Bazley's bounds for two particles on a 4-sphere, with inverse-quartic repulsion

Two spin-½ fermions on the surface of a 4-sphere in ℝ⁵ have H = −½(∇₁² + ∇₂²) + V, with V = 20/r⁴ along the chord r, for unit radius. E is the second level of symmetry ¹D°, whose states are functions of r times (x₁y₂ − x₂y₁)(z₁ − z₂) + (x₁z₂ − x₂z₁)(y₁ − y₂).

Bounds are rounded outwards (lower ones down, upper ones up). Gaps come from the printed numbers.

Write the state as f(r) times the free state with orbital momenta 1 and 2. On f, H = 7 + K + V, and means ⟨…⟩ have the weight r⁷(4 − r²)² on [0, 2]. Here Krᵏ = ¼k(k + 12) rᵏ − k(k + 6) rᵏ⁻², so Kr² = −16 + 7r². ⟨Krᵏ⟩ = 0 gives ⟨r⁻⁴⟩ = 5/16, ⟨r⁻²⟩ = 1/2, ⟨r²⟩ = 16/7, ⟨r⁴⟩ = 40/7, ⟨r⁶⟩ = 320/21 and ⟨r⁸⟩ = 128/3.

K has eigenfunctions f₀ = 1 and f₁ = 1 − (7/16)r², at 0 and 7, and ⟨f₁²⟩ = ⟨1 − (7/8)r² + (49/256)r⁴⟩ = 1 − 2 + 35/32 = 3/32. If P projects on the first n, Schwarz's inequality gives Bazley's V ≥ P(PV⁻¹P)⁻¹P. K plus this smaller operator is an n × n matrix with all other levels untouched, so its levels are lower bounds. V⁻¹ = r⁴/20 needs
⟨f₀|r⁴|f₀⟩ = ⟨r⁴⟩ = 40/7
⟨f₀|r⁴|f₁⟩ = ⟨r⁴ − (7/16)r⁶⟩ = 40/7 − 20/3 = −20/21
⟨f₁|r⁴|f₁⟩ = ⟨r⁴ − (7/8)r⁶ + (49/256)r⁸⟩ = 40/7 − 40/3 + 49/6 = 23/42.
Normalized, V⁻¹ ≈ [[0.2857, −0.1555], [−0.1555, 0.2921]], which is inverted before rounding.
For n = 2, inverting and adding K gives [[4.9286, 2.6245], [2.6245, 11.8214]], with second eigenvalue 8.375 + √(3.4464² + 2.6245²) ≈ 12.707 < 16, so E − 7 ≥ 12.706.

From above, ⟨1/r⁴ − (7/16)/r²⟩ = 5/16 − 7/32 = 3/32 and ⟨1/r⁴ − (7/8)/r² + 49/256⟩ = 5/16 − 7/16 + 49/256 = 17/256 give the Ritz matrix [[6.250, 6.124], [6.124, 21.167]], with second eigenvalue 13.7085 + √(7.4585² + 6.124²) ≈ 23.359. Here are the bounds on E − 7, with gaps relative to V's shift of this level, about 6.85.
n | lower | upper | gap
2 | 12.706 | 23.359 | 156%
3 | 13.830 | 13.906 | 1.1%
4 | 13.830 | 13.880 | 0.73%
8 | 13.84592 | 13.84609 | 0.0025%
16 | 13.84605454 | 13.84605476 | 3.2×10⁻⁶%
32 | 13.84605471943 | 13.84605471946 | 4.4×10⁻¹⁰%
Altogether 20.84605471943 ≤ E ≤ 20.84605471946.